Moment hierarchy for the spin-1/2 Heisenberg model on the rhombohedral lattice, J = (1, 0.8)

Spins 1/2 sit on the infinite rhombohedral lattice (triangular layers in ABC stacking). Its 3D cell has one site (A), and A(1,−1,0) is A shifted by (1,−1,0) cells. Each cell's six bonds form two symmetry classes:
class 1, J₁ = 1: A–A(1,−1,0), A–A(1,0,1), A–A(0,1,1) (in a layer, making sheets)
class 2, J₂ = 0.8: A–A(1,0,0), A–A(0,1,0), A–A(0,0,1) (between layers, making a connected net)
H = Σ J Sᵢ·Sⱼ counts each bond once, with ħ = 1. Bound the ground-state energy per site, e.

Bounds and proved ranges are rounded outwards (lower ends down, upper ends up), and a tiny safety margin can shift even round values. Gaps and percentages come from the printed numbers.

Let c₁, c₂ be the means of ⟨S·S⟩ over each class. Then e = 3c₁ + 2.4 c₂. Squares give a first bound. Their four-spin terms cancel by S×S = iS, and an unbonded pair is given its extreme S·S.
Let S be A's spin, and L₁ the sum over A(1,−1,0), A(−1,1,0), A(1,0,1), A(−1,0,−1), A(0,1,1), A(0,−1,−1) and L₂ the sum over A(1,0,0), A(−1,0,0), A(0,1,0), A(0,−1,0), A(0,0,1), A(0,0,−1). For U = −4.39 S − 0.5 L₁ − 0.37 L₂ + iS×(L₁ + 0.74 L₂) and V = 2.2 + S·(L₁ + 0.74 L₂),
  0 ≤ U†·U + V² = 19.294075 + 15.57 S·L₁ + 11.9066 S·L₂ + L₁² + 1.48 L₁·L₂ + 0.5476 L₂².
On average S·L₁ = 6c₁, S·L₂ = 6c₂, L₁² ≤ 9 + 12c₁, L₁·L₂ ≤ 6 + 12c₂ and L₂² ≤ 9 + 12c₁, so 111.9912 c₁ + 89.1996 c₂ ≥ −42.102475.
Multiplying by 0.02679 gives e ≥ −1.12793 + R, with the remainder R = −0.00025 c₁ + 0.01035 c₂ (rounded away from zero). Since c₁ ≤ 1/4 and c₂ ≥ −3/4, R ≥ −0.00783. So e ≥ −1.1358.

Any state bounds e from above. These repeat a unit along the given cell vectors, perhaps with commuting or disjoint gates on top, so that interval arithmetic can evaluate them on the infinite lattice.
optimized unit | repeated by | e ≤
two unentangled spins | (1,0,0) (1,−1,1) (0,1,1) | −0.45 + 10⁻⁶
two spins with 12 commuting gates exp(−iθSᶻSᶻ), one a bond, in local axes | (1,0,0) (1,−1,1) (0,1,1) | −0.6127
one 12-site cluster | (2,0,0) (1,1,3) (1,−2,0) | −0.5591
one 12-site cluster joined by three 4-site gates | (2,0,0) (1,1,3) (1,−2,0) | −0.6032

The matrix ⟨P†Q⟩ over any list of operators is positive semidefinite in every state. A ground state averaged over symmetries keeps its energy, so entries can be equated under translations and 12 point operations, and many vanish or coincide by spin symmetries and time reversal. Optimizing over the remaining entries, or moments, is a semidefinite program, whose dual certificate is verified in interval arithmetic. The list is centred on A, with 1 included, and reach is the sum of an operator's sites' distances from the centre, in bonds. For example, with A, A(1,−1,0), A(1,0,0) as sites 0 to 2, the matrix's real part, summed over components, includes
P \ Q | S₀ | S₁ | S₂ | iS₀×S₁ | iS₀×S₂
S₀ | 3/4 | c₁ | c₂ | −c₁ | −c₂
S₁ | c₁ | 3/4 | c₂ | c₁ | 0
S₂ | c₂ | c₂ | 3/4 | 0 | c₂
iS₀×S₁ | −c₁ | c₁ | 0 | 3/8 − (1/2)c₁ | (1/2)c₂
iS₀×S₂ | −c₂ | 0 | c₂ | (1/2)c₂ | 3/8 − (1/2)c₂

rung | operators added (how many) | moments | e ≥ | relative gap to −0.6127 | uncertified c₁, c₂ | seconds
1 | Sᵢ to reach 1 (13) | 8 | −1.3651 | 123% | −0.29, −0.20 | <0.1
2 | Sᵢ to reach 2 (55) | 36 | −1.3651 | 123% | −0.29, −0.20 | <0.1
3 | Sᵢ·Sⱼ on bonds to reach 2 (36) | 74 | −1.0626 | 73% | −0.22, −0.17 | <0.1
4 | Sᵢ×Sⱼ on bonds to reach 3 (120) | 420 | −0.7842 | 28% | −0.17, −0.12 | 0.5
5 | rank-2 SᵢSⱼ on bonds to reach 2 (36) | 420 | −0.7842 | 28% | −0.17, −0.12 | 0.4
6 | products of spins two steps apart to reach 2 (252) | 1323 | −0.7526 | 23% | −0.16, −0.11 | 4
7 | Sᵢ to reach 3 (147); Sᵢ·Sⱼ on bonds to reach 4 (216); Sᵢ×Sⱼ on bonds to reach 4 (216); rank-2 SᵢSⱼ on bonds to reach 4 (216) | 3142 | −0.7338 | 20% | −0.16, −0.10 | 31
Rank 2 is the symmetric traceless part of the tensor product, and pairs two steps apart get all three products. Three-spin products live on connected triples, as Sᵢ(Sⱼ·Sₖ) and Sᵢ·(Sⱼ×Sₖ). The levels of a triangle require 3c₁ ≥ −0.75, but rungs 1 and 2 have −0.87 and −0.87. Rung 3 has −0.66. Here and below, a list inherits the bound of any list that it contains, where that is higher than its own solve gave.

Starting from rung 6's −0.7526, each group of operators is either dropped or extended by one shell, and the extensions' gains were used to choose rung 7:
operators | e ≥ if dropped | next reach (how many) | moments | e ≥ if extended
Sᵢ | −0.7713 | 3 (147) | 1384 | −0.7346
Sᵢ·Sⱼ on bonds | −0.7527 | 3 (120) | 1642 | −0.7526
Sᵢ×Sⱼ on bonds | −0.7713 | 4 (216) | 2276 | −0.7513
rank-2 SᵢSⱼ on bonds | −0.7526 | 3 (120) | 1642 | −0.7526
products of spins two steps apart | −0.7842 | not run | – | –
three-spin products | absent | 2 (264) | 1323 | −0.7511
Dropping products of spins two steps apart costs most, 0.0316 or 23% of that rung's gap. Of the extensions that were run, that of Sᵢ gains most, 0.018 or 13% of that rung's gap. Adding Sᵢ·Sⱼ on bonds gained 0.3025 at first, but only 0.0001 of that is lost by dropping them now.

Rung 7 raises the −1.1358 worked out above to −0.7338, with a separate certificate that isn't printed. So −0.7338 ≤ e ≤ −0.6127, which is 0.1627 to 0.2838 below the unentangled state's −0.45. Diagonalizing 15 sites with periods (2,−1,2) (1,2,1) (1,−1,−2) gives an uncertified −0.5665, which the upper bound rules out for the infinite lattice. Minimizing and maximizing a mean under rung 6 and e ≤ −0.6127 bounds it too.
symmetry-averaged mean | rung 7, uncertified | best trial state | proved range
c₁ | −0.162 | −0.124 | −0.208 to −0.024
c₂ | −0.103 | −0.100 | −0.225 to 0.004
S·S on A–A(1,1,1) (2 steps) | 0.117 | not run | −0.068 to 0.246
S·S on A–A(1,1,0) (2 steps) | 0.022 | not run | −0.136 to 0.155
S·S on A–A(2,1,1) (3 steps) | −0.058 | not run | −0.260 to 0.170
S·S on A–A(2,−2,1) (3 steps) | −0.091 | not run | −0.267 to 0.164 (valid, but the solve stopped short)

At other values of J₂, rung 6 and a state with commuting gates, its repeating unit and angles chosen afresh for each row, give these bounds, beside the rung's uncertified means:
J₂ | e ≥ | e ≤ | relative gap | c₁ | c₂ | S·S on A–A(1,1,1)
0.2 | −0.6304 | −0.5029 | 25% | −0.20 | −0.03 | 0.05
0.4 | −0.6555 | −0.5190 | 26% | −0.20 | −0.05 | 0.08
0.6 | −0.6961 | −0.5457 | 28% | −0.18 | −0.08 | 0.11
1 | −0.8263 | −0.6767 | 22% | −0.14 | −0.14 | 0.13
1.2 | −0.9182 | −0.7477 | 23% | −0.10 | −0.17 | 0.12
1.6 | −1.1521 | −0.9214 | 25% | −0.03 | −0.22 | 0.09